Two qubits with ZZ coupling, and one mode with rotating-wave coupling

With Pauli matrices X, Y, Z and an untruncated oscillator a, in units of a's quantum,
H = Z₁ + Z₂ + Z₁Z₂ + a†a + [(0.4(X₁ − X₂) − 0.4i(Y₁ − Y₂))a† + h.c.].
Bound the ground energy E from below, by sums of squares and by constraints on the ground state's moments.

Bounds are rounded outwards (lower ones down, upper ones up). Gaps and percentages come from the printed numbers.

H is real and commutes with Z₁Z₂(−1)^(a†a) and the relabelling (2 → 1, 1 → 2, a → −a). A Ritz state with up to 2 quanta gives E ≤ −1.73693168, which is S ≈ 0.737 below the uncoupled level at −1.000. Dropping the square A†A with A = 0.4(X₁ − X₂) − 0.4i(Y₁ − Y₂) + a leaves −0.64 + 0.68(Z₁ + Z₂) + 0.32(X₁X₂ + Y₁Y₂) + Z₁Z₂, so E ≥ −2.2800, a gap of 0.74 S.

Any other squares A†A may be dropped too, if what remains acts on the qubits alone. Letting A combine a, a† and qubit operators of the same symmetry gives −1.8953, closing 71% of that gap. Further terms in A, the best pair first, with the runners-up in brackets:
Z₁Z₂a and Z₁Z₂a†: −1.73693169, 99.999998% closed (in their place, the pair with X₁X₂a would reach about −1.83001375 and that with Y₁Y₂a −1.83001375).

Rounded, such a certificate is H = R + Σ Qᵢⱼvᵢ†vⱼ, with Q positive semidefinite and given by its lower triangle:
v = (X₁ − X₂, i(Y₁ − Y₂), X₁Z₂ − Z₁X₂, i(Y₁Z₂ − Z₁Y₂), a, a†, Z₁Z₂a, Z₁Z₂a†),
Q = [0.141; −0.094, 0.141; 0.067, −0.114, 0.141; −0.114, 0.067, −0.094, 0.141; 0.157, −0.157, 0.043, −0.043, 0.42; 0.043, 0.043, −0.043, −0.043, 0, 0.08; −0.043, 0.043, −0.157, 0.157, 0.079, 0, 0.42; −0.043, −0.043, 0.043, 0.043, 0, −0.079, 0, 0.08].
Expanding reproduces H's terms with oscillators, here up to adjoints and relabelling:
X₁a: 0.157 + 0.043 + 0.157 + 0.043 = 0.4
iY₁a: 0.157 + 0.043 + 0.157 + 0.043 = 0.4
a†a: 0.42 + 0.08 + 0.42 + 0.08 = 1
X₁Z₂a: 0.043 − 0.043 + 0.043 − 0.043 = 0
iY₁Z₂a: 0.043 − 0.043 + 0.043 − 0.043 = 0
Z₁Z₂a†a: 2·0.079 − 2·0.079 = 0
What remains is R = −1.288 + 0.356(Z₁ + Z₂) + 0.108(X₁X₂ + Y₁Y₂) + 0.246Z₁Z₂, whose lowest eigenvalue gives E ≥ −1.754. This short version closes 97% of the first gap.

Allowing every A that is linear in the oscillator is the same as minimizing ⟨H⟩ over moments of degree 2 with all ⟨A†A⟩ ≥ 0, and gives −1.73693169. An eigenstate also has ⟨[H, O]⟩ = 0.
A ground state has ⟨O†[H, O]⟩ ≥ 0 as well, since O cannot lower its energy. One case limits the fourth moment:
O = a²: ⟨0.8(X₁a†²a − X₂a†²a) − 0.8i(Y₁a†²a − Y₂a†²a) + 2a†²a²⟩ ≤ 0.

With O running over the products whose commutator fits the degree, and ⟨Oᵢ†[H, Oⱼ]⟩ a positive matrix, these constraints leave the bound at −1.73693169, a gap of 1.4e-8 S, both at degree 2 (19 moments, 30 ms) and at degree 4 (44 moments, 90 ms). The solver's residuals are bounded with the ground state's ‖aᵏψ‖ ≤ 1.6ᵏ, which follows from taking those powers for O. Maximizing ⟨H⟩ under all the constraints gives E ≤ −1.736851 with no trial state.

With ⟨H⟩ held below the Ritz bound, the squares and commutators of degree 4, with the limits on fourth moments, enclose these moments of the equal mixture of ground states:
moment | optimum with squares of degree 2 (uncertified) | proved
⟨Z₁⟩ | −0.298 | [−0.2979, −0.2978]
⟨Z₁Z₂⟩ | −0.404 | [−0.4043, −0.4042]
⟨X₁a⟩ | −0.323 | [−0.3234, −0.3233]
⟨iY₁a⟩ | −0.323 | [−0.3234, −0.3233]
⟨a²⟩ | within 1e-4 of 0 | [−0.0001, 0.0001]
⟨a†a⟩ | 0.298 | [0.2978, 0.2979]